Dicke model of 20 + 10 qubits

Qubits with Pauli matrices X, Y, Z form groups of N = 20 and 10, and Σₛ sums over group s. They couple to an untruncated mode through q = a + a† and yₛ = ΣₛXᵢ/√Nₛ. In units of a's quantum,
H = a†a + 0.25Σ₁Zᵢ + 0.5Σ₂Zᵢ + 0.25qy₁ + 0.25qy₂.
Enclose the ground energy E over all spin sectors, and ⟨q²⟩.

Bounds and percentage ranges are rounded outwards (lower ends down, upper ends up), and product states' energies are rounded up. Gaps and percentage errors come from the printed numbers.

With |A|² = A†A, a†a = |a − a†|²/4 + q²/4 − 1/2, so the commuting coordinates x = (q, y₁, y₂) have the potential xᵀKx/4, with K = [1, 0.5, 0.5; 0.5, 0, 0; 0.5, 0, 0]. The qubits' splittings are Δ = 0.5, 1. If each group were an oscillator (Holstein–Primakoff), the squared frequencies would be the eigenvalues of diag(1, 0.5, 1)(K + diag(0, 0.5, 1)), so z³ − 2.25z² + 1.125z − 0.0625 = 0 and z ≈ 0.0634, 0.636, 1.55. The unrounded roots estimate E as (Σ√z − 2.5)/2 − 10 ≈ −10.10274. A product state with ⟨X⟩ = 0, 0, and each mode in its best Gaussian state, gives E ≤ −10.00000. Ritz's method on 5456 permutation-symmetric states about it gives E ≤ −10.10005, a gain of C ≈ 0.100.

From below, subtract |A|²/4 for one operator A on each mode and each qubit, as if the ground state were a Gaussian in x.
For a: A = (a − a†) + 0.92q + 0.39y₁ + 0.27y₂. Its commutator leaves (0.92 − 1)/2 = −0.04.
For a qubit of group 1: A = −icY + 0.72(X − y₁/√20) + (0.27q + 0.59y₁ − 0.05y₂)/√20. Its own X has the weight 0.72 + (0.59 − 0.72)/20 = 0.7135, so c = 0.5/0.7135 ≈ 0.70077 makes the commutator supply 0.25Z. In the sum over the group, Σ(X − y/√N)² = N − y² and its cross terms cancel, so the group costs 20(c² + 0.72²)/4 ≤ 5.0474.
For a qubit of group 2: A = −icY + 1.01(X − y₂/√10) + (0.27q − 0.08y₁ + 0.97y₂)/√10. Its own X has the weight 1.01 + (0.97 − 1.01)/10 = 1.006, so c = 1/1.006 ≈ 0.994036, and the cost is 10(c² + 1.01²)/4 ≤ 5.02052.
Let W's rows be the linear forms in x that end each A. What is left of K is
K + diag(0, 0.72², 1.01²) − WᵀW = [0.0078, 0.0035, 0.0032; 0.0035, 0.0118, 0.0018; 0.0032, 0.0018, 0.0038].
That is positive semidefinite, with the nonzero pivots 0.0078, 0.010, 0.0025, so E ≥ −0.04 − 5.0474 − 5.02052 = −10.10792.

With more digits, and with parts of W left out:
restriction | lower bound | gap/C | time
no x in the mode's A (adiabatic) | −10.501 | 4.0 | 20 ms
W diagonal | −10.715 | 6.1 | 20 ms
no q in the qubits' A | −10.160 | 0.60 | 20 ms
no y in the mode's A | −10.243 | 1.4 | 20 ms
no restriction | −10.10083 | 0.0078 | 20 ms
The oscillator estimate is too low by 1.9% to 2.7% of C.

Re-optimized squares give H + 0.01q² ≥ −10.08587 and H − 0.01q² ≥ −10.1167. Subtracting E ≤ −10.10005 and dividing shows 1.418 ≤ ⟨q²⟩ ≤ 1.665 in the ground state, where a's vacuum has 1.

With one thing changed, and C taken afresh in each row:
change | product state's ⟨X⟩ | its energy | oscillator estimate | E | gap/C
mode–qubit couplings × 0.25 | 0, 0 | −10.0000000 | −10.0046233 | [−10.0046221, −10.0046212] | 1.9e-4
× 0.5 | 0, 0 | −10.0000000 | −10.0193722 | [−10.0193405, −10.0193320] | 4.4e-4
× 0.75 | 0, 0 | −10.000000 | −10.047800 | [−10.047557, −10.047482] | 0.0016
× 1.5 | 0.836, 0.733 | −11.303 | unstable | [−11.459, −11.361] | 1.7
× 2 | 0.955, 0.915 | −16.332 | unstable | [−16.433, −16.353] | 3.8
each N × 4 | 0, 0 | −40.00000 | −40.10274 | [−40.10224, −40.10200] | 0.0024
each N × 20 | 0, 0 | −200.000000 | −200.102742 | [−200.102642, −200.102590] | 5.1e-4